From density inequalities to an energy bound: Ac⁶⁵⁺

Ac⁶⁵⁺ (chromium-like actinium) has 24 electrons and a fixed nucleus, with H = Σᵢ(−½∇ᵢ² − 89/rᵢ) + W (continuum, nonrelativistic, atomic units), where W sums 1/rᵢⱼ over 276 pairs. A state with density ρ has kinetic energy T ≥ K∫ρ^(5/3) with K = 2.235 (Lieb–Thirring, with Frank, Hundertmark, Jex and Nam's constant), and ⟨W⟩ ≥ D(ρ) − C∫ρ^(4/3) with C = 1.68 (Lieb–Oxford), where D is the Hartree energy. Use them to bound Ac⁶⁵⁺'s lowest energy E.

Bounds are rounded outwards (lower ones down, upper ones up). Gaps and percentages come from the printed numbers.

The Hartree–Fock determinant [Ar] 3d⁶ ⁵D gives E ≤ −19556. It has T = 19557 against K∫ρ^(5/3) = 14284, and a repulsion 242 below its Hartree energy against the allowance C∫ρ^(4/3) = 516 (ρ spherically averaged). So Lieb–Thirring gives away 5273, or 27% of T, and Lieb–Oxford 274.

Without W, Lieb–Thirring gives E ≥ −1.471 × 89² × 24^(1/3) ≥ −33610, where the exact shells give −89²(2/2 + 8/8 + 14/18) ≥ −22003. To keep W, use D(ρ) ≥ ∫Vρ − D(σ), which drops D(ρ − σ) ≥ 0. Here σ is a sum of Gaussians of charges q and radii a, with the potential V = Σq erf(r/a)/r. Then E ≥ 24μ − D(σ) + ∫min[Kρ^(5/3) − Cρ^(4/3) − (89/r − V + μ)ρ], minimized over ρ at each point. With (q, a) = (0.24, 0.0024), (1.5, 0.011), (5.7, 0.034), (16.6, 0.091) and μ = −290, E ≥ −30685. That is still 8682 below the bare shells.

Instead, apply Lieb–Thirring only to a share ε of T, just to tame the concave term, and keep the rest exact. As f(ρ) = εKρ^(5/3) − Cρ^(4/3) ≥ −C²ρ/(4εK), that costs about εT + 24C²/(4εK) = 19557ε + 7.58/ε, which suggests ε ≈ 0.020. The full bound is best at ε = 0.019, which leaves 24 electrons in h = −0.4905∇² − 89/r + V − C²/(0.076K), a shift of about 16.6. Then (q, a) = (1.3, 0.0099), (6.5, 0.041), (16.4, 0.13) gives D(σ) ≤ 2597.6 (the unrounded sum of self-energies near 68.1, 411, 825 and cross terms near 226, 185, 882) and, per electron, the lower bounds 1s² −3658.8, 2s² −771.8, 2p⁶ −751.4, 3s² −308.2, 3p⁶ −299.6, 3d⁶ −285.0, so E ≥ −17493.6 − 2597.6 ≥ −20092.

A better line under f is a tangent to its convex envelope g, taken at the local value of σ: f(ρ) ≥ g(σ) + g′(σ)(ρ − σ). For ε = 0.026, g = f above ρ = (C/(2εK))³ = 3021, where the determinant has about 7.3 electrons. Now h = −0.487∇² − 89/r + V + g′(σ), with (q, a) = (0.2, 0.0053), (1.2, 0.012), (6.4, 0.042), (16.4, 0.13). The tables give its terms at a few radii (adding V's parts as rounded), and then its filled levels beside the unscreened ones.

r | σ | V | g′(σ)
0.01 | 85100 | 20 + 91 + 169 + 142 = 422 | 88.9
0.02 | 21400 | 10 + 59 + 160 + 141 = 370 | 12.5
0.05 | 4920 | 4 + 24 + 116 + 136 = 280 | −10.1
0.1 | 795 | 2 + 12 + 64 + 119 = 197 | −12.1
0.2 | 126 | 1 + 6 + 32 + 80 = 119 | −12.1
0.5 | under 0.001 | 0.4 + 2.4 + 12.8 + 32.8 = 48.4 | −12.1

subshell | electrons | −89²/(1.948n²) | determinant's orbital energy | level ≥
1s | 2 | −4066 | −3636 | −3609.0
2s | 2 | −1017 | −765 | −766.9
2p | 6 | −1017 | −745 | −749.5
3s | 2 | −452 | −298 | −304.4
3p | 6 | −452 | −288 | −296.5
3d | 6 | −452 | −275 | −282.8

With D(σ) ≤ 2584.0 (the unrounded sum of self-energies near 3.01, 47.9, 389, 825 and cross terms near 20.6, 34.1, 28.4, 198, 170, 867) and ∫[σg′(σ) − g(σ)] ≤ 107.7, E ≥ −17333.4 − 2584.0 − 107.7 ≥ −20026. Other shares, with σ refitted, give:

ε | constant shift: E ≥ | tangent: E ≥ | gain
0.006 | −20696 | −20696 | none
0.01 | −20270 | −20265 | 5
0.05 | −20485 | −20113 | 372
0.1 | −21539 | −20390 | 1149

Evaluating each step in the determinant splits the gap (uncertified):

step | constant, ε = 0.019 | tangent, ε = 0.026
Lieb–Oxford | 274.0 | 274.0
Lieb–Thirring on εT | 100.2 | 137.1
replacing f by a line | 154.2 | 52.1
D(ρ − σ) | 0.8 | 0.3
the rest (orbital relaxation, mesh and rounding) | 6.8 | 6.5

The pointwise, constant and tangent bounds miss the determinant by 57%, 2.7% and 2.4% of its energy. In the last, Lieb–Oxford causes 58% of the gap. The bound −20026 closes 81% of the bare shells' gap. Onsager's smearing, which needs no share of T, gives the best bound, E ≥ −19776. The pointwise, constant and tangent bounds took 1, 1 and 4 seconds, but the constant one started from the σ of Onsager's bound, which took 3.